Seven quantum particles joined as a network of 13 bonds: bounds from springs

Seven distinguishable particles of mass 1 move in the one-dimensional continuum at zero total momentum. They are bonded along 13, 17, 24, 25, 26, 36, 37, 45, 46, 47, 56, 57, 67, and H = Σpᵢ²/2mᵢ + Σ_bonds v(r), with ħ = 1. Bound the ground-state energy E for v = ln r and v = r⁴.

Bounds are rounded outwards (lower ones down, upper ones up), and the constants in their formulas in the safe direction. Percentages come from the printed numbers.

If the kinetic energy is at least Σap², with each p conjugate to its bond, then E is at least the sum of the lowest levels e(a) of ap² + v. The naive split divides each particle's 1/2m equally among its bonds. Any springs kr²/2 on the bonds give a split that wastes nothing: if their ground state has ⟨r²⟩ = (1/2)D on a bond, then a = kD²/2 and p = Σₗ⟨rₗ·r⟩pₗ/⟨r²⟩ (optimized Hall–Post). In the tables D, a and e are rounded down in turn, and sums count each bond of a row. For k = 1 the normal modes' z = ω² solve (z − 4)(z − 5)(z − 6)(z³ − 11z² + 34z − 28) = 0, and are 1.32, 3.36, 4, 5, 6, 6.32, so Σω = ΣD ≈ 12.18.
bonds | naive a | D | a
13 | 1/4 + 1/6 = 5/12 | 1.09652 | 0.60117
17 | 1/4 + 1/10 = 7/20 | 1.05438 | 0.55585
24, 25 | 1/6 + 1/8 = 7/24 | 0.95759 | 0.45848
26 | 1/6 + 1/10 = 4/15 | 0.93595 | 0.43800
36 | 1/6 + 1/10 = 4/15 | 0.98080 | 0.48098
37 | 1/6 + 1/10 = 4/15 | 0.93595 | 0.43800
45 | 1/8 + 1/8 = 1/4 | 0.89442 | 0.39999
46, 56 | 1/8 + 1/10 = 9/40 | 0.86584 | 0.37483
47, 57 | 1/8 + 1/10 = 9/40 | 0.89902 | 0.40411
67 | 1/10 + 1/10 = 1/5 | 0.83801 | 0.35113

For v = ln r, scaling gives e(a) ≥ −0.529838 + (ln a)/2. The best springs obey k ∝ 1/D, solved by iteration (0.06 s) and rounded.
bond | naive e | e at k = 1 | tuned k | D | a | e
13 | −0.9676 | −0.7843 | 0.67 | 1.30598 | 0.57137 | −0.8097
17 | −1.0548 | −0.8235 | 0.7 | 1.23733 | 0.53584 | −0.8418
24 (×2) | −1.1460 | −0.9198 | 0.85 | 1.02172 | 0.44366 | −0.9362
26 | −1.1908 | −0.9427 | 0.88 | 0.99324 | 0.43407 | −0.9472
36 | −1.1908 | −0.8959 | 0.81 | 1.07383 | 0.46700 | −0.9106
37 | −1.1908 | −0.9427 | 0.84 | 1.03574 | 0.45055 | −0.9285
45 | −1.2230 | −0.9880 | 0.94 | 0.92947 | 0.40603 | −0.9806
46 (×2) | −1.2757 | −1.0205 | 0.97 | 0.89509 | 0.38857 | −1.0025
47 (×2) | −1.2757 | −0.9829 | 0.93 | 0.93605 | 0.40742 | −0.9788
67 | −1.3346 | −1.0532 | 1 | 0.87037 | 0.37877 | −1.0153
Summing over bonds gives E ≥ −15.5472 (naive), −12.2767 (k = 1) and −12.2687 (tuned k). Parabolas α + 5.28 kr²/2 that touch v lie above it, so envelope theory gives Σα + (1/2)Σω ≤ −16.3840 + 5.6568 × √5.28, and E ≤ −3.3856. A Gaussian with variances sD has ⟨H⟩ ≤ 1.4142/s + 6.5 ln s − 8.2290, so E ≤ −11.6430 at s = 0.218. Write it as exp(−ρ²/4s). Any function of this hyperradius ρ sees at most −0.94280∇² + 13 ln ρ − 18.732 in 6 dimensions, the operator that reproduces those terms, so E ≤ −11.8101.
Thus −12.2687 ≤ E ≤ −11.8101. Relative to ⟨T⟩ = 6.5, the three splits fall short by 57%, 7.2% and 7.1%, and the envelope misses by 130%. Tuning the springs closes 2% of the gap left at k = 1.

For v = r⁴, scaling gives e(a) ≥ 1.06036 a^(2/3). The best springs obey k ∝ D, solved by iteration (0.07 s) and rounded.
bond | naive e | e at k = 1 | tuned k | D | a | e
13 | 0.5915 | 0.75529 | 1 | 1.11113 | 0.61730 | 0.76874
17 | 0.5266 | 0.71684 | 0.97 | 1.07878 | 0.56442 | 0.72419
24 (×2) | 0.4663 | 0.63047 | 0.91 | 1.01338 | 0.46725 | 0.63848
26 | 0.4393 | 0.61155 | 0.89 | 0.99500 | 0.44056 | 0.61393
36 | 0.4393 | 0.65093 | 0.93 | 1.03048 | 0.49377 | 0.66242
37 | 0.4393 | 0.61155 | 0.88 | 0.98318 | 0.42532 | 0.59969
45 | 0.4208 | 0.57564 | 0.86 | 0.96003 | 0.39631 | 0.57210
46 (×2) | 0.3922 | 0.55124 | 0.84 | 0.93400 | 0.36638 | 0.54292
47 (×2) | 0.3922 | 0.57958 | 0.87 | 0.96521 | 0.40525 | 0.58067
67 | 0.3626 | 0.52775 | 0.81 | 0.90502 | 0.33171 | 0.50811
Summing over bonds gives E ≥ 5.7208 (naive), 7.97213 (k = 1) and 7.97332 (tuned k). Parabolas α + 1.7 kr²/2 that touch v lie below it, so envelope theory gives Σα + (1/2)Σω ≥ −1.8694 + 5.7591 × √1.7, and E ≥ 5.6395. A Gaussian with variances sD has ⟨H⟩ ≤ 1.4398/s + 38.459 s², so E ≤ 8.1340 at s = 0.266. Functions of its hyperradius see at most −0.95987∇² + 0.80123 ρ⁴ in 6 dimensions, so E ≤ 8.0690.
Thus 7.97332 ≤ E ≤ 8.0690. Relative to the best upper bound, the three splits fall short by 29%, 1.2% and 1.2%, and the envelope misses by 30%. Tuning the springs closes 1% of the gap left at k = 1.